Building Bazley's bound for ¹A₁g, ³Eu and ¹B₁g in He₄H⁷⁺ (centred square, R = 2.5 bohr)

Two electrons move in the continuum around fixed nuclei: He(1), He(2), He(3) and He(4) go round a square, at a distance R from H at its centre, where R = 2.5. In atomic units Ĥ = h₁ + h₂ + 1/r₁₂, with h = −∇²/2 − 1/r_H − 2/r_He(1) − 2/r_He(2) − 2/r_He(3) − 2/r_He(4). Energies omit the nuclear repulsion, 4·2/2.5 + 4·4/3.536 + 2·4/5 ≈ 9.325. The point group is D4h, with H at (0, 0, 0) and He(1) at (2.50, 0, 0) and the others placed by symmetry. In each of the sectors ¹A₁g (totally symmetric), ³Eu (transforming like x) and ¹B₁g (transforming like x² − y²), the levels are E₀ ≤ E₁ ≤ …, with each multiplet counted once. Which configurations carry the lower bound on E₀?

Bounds are rounded outwards (lower ones down, upper ones up), and M's diagonal is rounded up with a margin. Gaps and percentages come from the printed numbers.

The states of h below −2.46 are counted by the eigenvalues above 1 of its Birman–Schwinger kernel. Expanding that in 1925 Sturmians, with a bound on the rest, shows that eigenvalue number 10 is at most 0.961, so there are only 9: 2×a₁g + 2×eu + b₁g + a₂u + b₂g. Gaussian orbitals |i⟩ approximate those, and eg + a₁g + 2×eu + b₂u + b₁g + b₂g more, marked °, allow for correlation. Bounds on their residuals prove h ≥ Σ eᵢ|i⟩⟨i| − 2.46(1 − P), where P projects on all 19. These are the main ones used below, with their radius about the centre of charge, their mean inverse distance from each kind of centre (which shows where they sit) and their e:

orbital | √⟨r²⟩ | ⟨1/r_H⟩ | ⟨1/r_He(1)⟩ | e
1a₁g | 2.32 | 0.55 | 0.62 | −4.057
1eu | 2.52 | 0.43 | 0.68 | −3.962
1b₁g | 2.57 | 0.41 | 0.71 | −3.916
2a₁g | 1.69 | 1.14 | 0.49 | −3.425
1a₂u | 2.2 | 0.56 | 0.36 | −2.685
2eu | 2.2 | 0.58 | 0.45 | −2.628
1b₂g | 2.7 | 0.42 | 0.38 | −2.534
3eu° | 2.7 | 0.48 | 0.41 | −2.111
2b₁g° | 2.3 | 0.53 | 0.51 | −1.786

Without repulsion a configuration has its bare energy, the sum of its e. A state with an electron outside P is only known to lie above −4.057 − 2.46 = −6.517, a ceiling on every bound from these orbitals. Bazley's projection restores part of the repulsion: by Cauchy–Schwarz, 1/r₁₂ is at least the operator that is (Q r₁₂ Q)⁻¹ on a set Q of configurations and 0 elsewhere, so that replacement lowers every level. A bound is set either by an eigenvalue of the matrix inside Q or by something left outside. Q starts from the lowest configuration. Each later step adds the lowest one outside if that holds the bound down, and otherwise the one that gains most at that step. The first few give a certificate: with their bare energies D on a diagonal and a rounded matrix M ≥ Q r₁₂ Q, completing squares in D + M⁻¹ − x leaves as many negative ones as there are eigenvalues below x. That is done with the exact M⁻¹ and shown rounded, without terms under 0.0005, and rounding M and x can leave it a little below the table's row for the same configurations. The conclusions use each table's last row, and not these short certificates.

¹A₁g has 3·4/2 (a₁g⊗a₁g) + 4·5/2 (eu⊗eu) + 2·3/2 (b₁g⊗b₁g) + 1·2/2 (a₂u⊗a₂u) + 2·3/2 (b₂g⊗b₂g) + 1·2/2 (eg⊗eg) + 1·2/2 (b₂u⊗b₂u) = 25 configurations. From above, 128 correlated Gaussians give −7.7945, which leaves 0.3195 to recover from bare (1a₁g)².

added to Q | its bare energy | bound set by | E₀ ≥ | recovered
(1a₁g)² | −4.057 − 4.057 = −8.114 | (1eu)² | −7.924 | 59.5%
(1eu)² | −3.962 − 3.962 = −7.924 | (1b₁g)² | −7.832 | 88.3%
(1b₁g)² | −3.916 − 3.916 = −7.832 | Q's matrix | −7.805 | 96.7%
1a₁g 2a₁g | −4.057 − 3.425 = −7.482 | Q's matrix | −7.801 | 98.0%
1eu 3eu° | −3.962 − 2.111 = −6.073 | Q's matrix | −7.800 | 98.3%
(2a₁g)² | −3.425 − 3.425 = −6.850 | Q's matrix | −7.800 | 98.3%
(1a₂u)² | −2.685 − 2.685 = −5.370 | Q's matrix | −7.800 | 98.3%
all 25 |  | Q's matrix | −7.799 | 98.6%

For the first four, with x = −7.802:

rows of M | rows of M⁻¹, to four decimals | diagonal of D + M⁻¹ − x
3.00  −1.15  −0.22  0.44 | 0.4229  0.2091  0.1107  −0.0091 | 0.1109
−1.15  2.99  −1.31  −0.69 | 0.2091  0.5491  0.2386  0.1289 | 0.4271
−0.22  −1.31  3.30  −0.17 | 0.1107  0.2386  0.4089  0.0730 | 0.3789
0.44  −0.69  −0.17  2.54 | −0.0091  0.1289  0.0730  0.4352 | 0.7552

The quadratic form is about 0.755(v₄ − 0.012v₁ + 0.171v₂ + 0.097v₃)² + 0.405(v₂ + 0.520v₁ + 0.558v₃)² + 0.246(v₃ − 0.024v₁)² + 0.0012v₁². Outside Q nothing is below (2a₁g)² at −6.850, so E₀ ≥ −7.802, against the table's −7.801. Ignoring everything outside Q, (1a₁g)² alone, with its own ⟨r₁₂⟩, would give the false −8.114 + 1/2.990 ≈ −7.780. Using only M's diagonal would give −7.781, which is 0.0135 above the upper bound.

³Eu has 3·4 (a₁g⊗eu) + 4·2 (eu⊗b₁g) + 4·2 (eu⊗b₂g) + 1·1 (a₂u⊗eg) + 1·1 (eg⊗b₂u) = 30 configurations. From above, 128 correlated Gaussians give −7.7608, which leaves 0.2582 to recover from bare 1a₁g 1eu.

added to Q | its bare energy | bound set by | E₀ ≥ | recovered
1a₁g 1eu | −4.057 − 3.962 = −8.019 | 1eu 1b₁g | −7.878 | 54.6%
1eu 1b₁g | −3.962 − 3.916 = −7.878 | Q's matrix | −7.771 | 96.0%
1eu 2a₁g | −3.962 − 3.425 = −7.387 | Q's matrix | −7.766 | 98.0%
1a₁g 3eu° | −4.057 − 2.111 = −6.168 | Q's matrix | −7.765 | 98.4%
1a₁g 2eu | −4.057 − 2.628 = −6.685 | Q's matrix | −7.765 | 98.4%
1eu 1b₂g | −3.962 − 2.534 = −6.496 | Q's matrix | −7.765 | 98.4%
2a₁g 2eu | −3.425 − 2.628 = −6.053 | Q's matrix | −7.765 | 98.4%
all 30 |  | Q's matrix | −7.764 | 98.8%

For the first three, with x = −7.767:

rows of M | rows of M⁻¹, to four decimals | diagonal of D + M⁻¹ − x
3.94  −0.63  −0.61 | 0.2677  0.0372  0.0515 | 0.0157
−0.63  4.20  0.24 | 0.0372  0.2444  −0.0120 | 0.1334
−0.61  0.24  3.00 | 0.0515  −0.0120  0.3448 | 0.7248

The quadratic form is about 0.725(v₃ + 0.071v₁ − 0.017v₂)² + 0.133(v₂ + 0.286v₁)² + 0.0012v₁². Outside Q nothing is below 1a₁g 2eu at −6.685, so E₀ ≥ −7.767, against the table's −7.766.

¹B₁g has 3·2 (a₁g⊗b₁g) + 4·5/2 (eu⊗eu) + 1·1 (a₂u⊗b₂u) + 1·2/2 (eg⊗eg) = 18 configurations. From above, 128 correlated Gaussians give −7.7290, which leaves 0.2440 to recover from bare 1a₁g 1b₁g.

added to Q | its bare energy | bound set by | E₀ ≥ | recovered
1a₁g 1b₁g | −4.057 − 3.916 = −7.973 | (1eu)² | −7.924 | 20.1%
(1eu)² | −3.962 − 3.962 = −7.924 | Q's matrix | −7.737 | 96.7%
1b₁g 2a₁g | −3.916 − 3.425 = −7.341 | Q's matrix | −7.734 | 98.0%
1a₁g 2b₁g° | −4.057 − 1.786 = −5.843 | Q's matrix | −7.733 | 98.4%
1eu 2eu | −3.962 − 2.628 = −6.590 | Q's matrix | −7.732 | 98.8%
1eu 3eu° | −3.962 − 2.111 = −6.073 | Q's matrix | −7.732 | 98.8%
2a₁g 2b₁g° | −3.425 − 1.786 = −5.211 | Q's matrix | −7.732 | 98.8%
all 18 |  | Q's matrix | −7.732 | 98.8%

For the first three, with x = −7.735:

rows of M | rows of M⁻¹, to four decimals | diagonal of D + M⁻¹ − x
2.94  −1.74  0.13 | 0.5282  0.3223  0.0602 | 0.2902
−1.74  2.99  −0.74 | 0.3223  0.5543  0.1306 | 0.3653
0.13  −0.74  2.82 | 0.0602  0.1306  0.3861 | 0.7801

The quadratic form is about 0.780(v₃ + 0.077v₁ + 0.167v₂)² + 0.343(v₂ + 0.909v₁)² + 0.0018v₁². Outside Q nothing is below 1eu 2eu at −6.590, so E₀ ≥ −7.735, against the table's −7.734. Ignoring everything outside Q, 1a₁g 1b₁g alone, with its own ⟨r₁₂⟩, would give the false −7.973 + 1/2.931 ≈ −7.632. Using only M's diagonal would give −7.633, which is 0.0960 above the upper bound.

Taking out of the full Q every configuration with an orbital of one symmetry lowers the bounds by:

orbitals | ¹A₁g | ³Eu | ¹B₁g
a₁g | 0.315 (to bare (1a₁g)²) | 0.255 (to bare 1a₁g 1eu) | 0.241 (to bare 1a₁g 1b₁g)
eu | 0.125 (to bare (1eu)²) | 0.255 (to bare 1a₁g 1eu) | 0.192 (to bare (1eu)²)
b₁g | 0.033 (to bare (1b₁g)²) | 0.114 (to bare 1eu 1b₁g) | 0.241 (to bare 1a₁g 1b₁g)
a₂u | under 0.001 | under 0.001 | under 0.001
b₂g | under 0.001 | under 0.001 | unused
eg | under 0.001 | under 0.001 | under 0.001
b₂u | under 0.001 | under 0.001 | under 0.001

The full bounds took 87 s. In the vector that attains each (uncertified), the slack comes from the projected repulsion and from replacing h by e. Those two parts reach from the unrounded bound up to that vector's own true energy, and so need not add up to the gap to the Gaussians' upper bound. That gap is also given relative to the ionization energy (the ion's ground energy, from a separate trial function, less this level's upper bound: −4.057 + 7.794 = 3.737 for ¹A₁g, −4.057 + 7.760 = 3.703 for ³Eu, −4.057 + 7.729 = 3.672 for ¹B₁g).

sector | leading weights | true − projected repulsion | ⟨h₁ + h₂⟩ − bare | gap
¹A₁g | (1a₁g)² 0.761, (1eu)² 0.228, 1a₁g 2a₁g 0.0090 | 0.2698 − 0.2656 = 0.0042 | 0.0008 | 0.0045 (0.12%)
³Eu | 1a₁g 1eu 0.911, 1eu 1b₁g 0.083, 1eu 2a₁g 0.0054 | 0.2418 − 0.2399 = 0.0019 | 0.0010 | 0.0032 (0.086%)
¹B₁g | 1a₁g 1b₁g 0.541, (1eu)² 0.455, 1b₁g 2a₁g 0.0029 | 0.2182 − 0.2170 = 0.0012 | 0.0014 | 0.0030 (0.082%)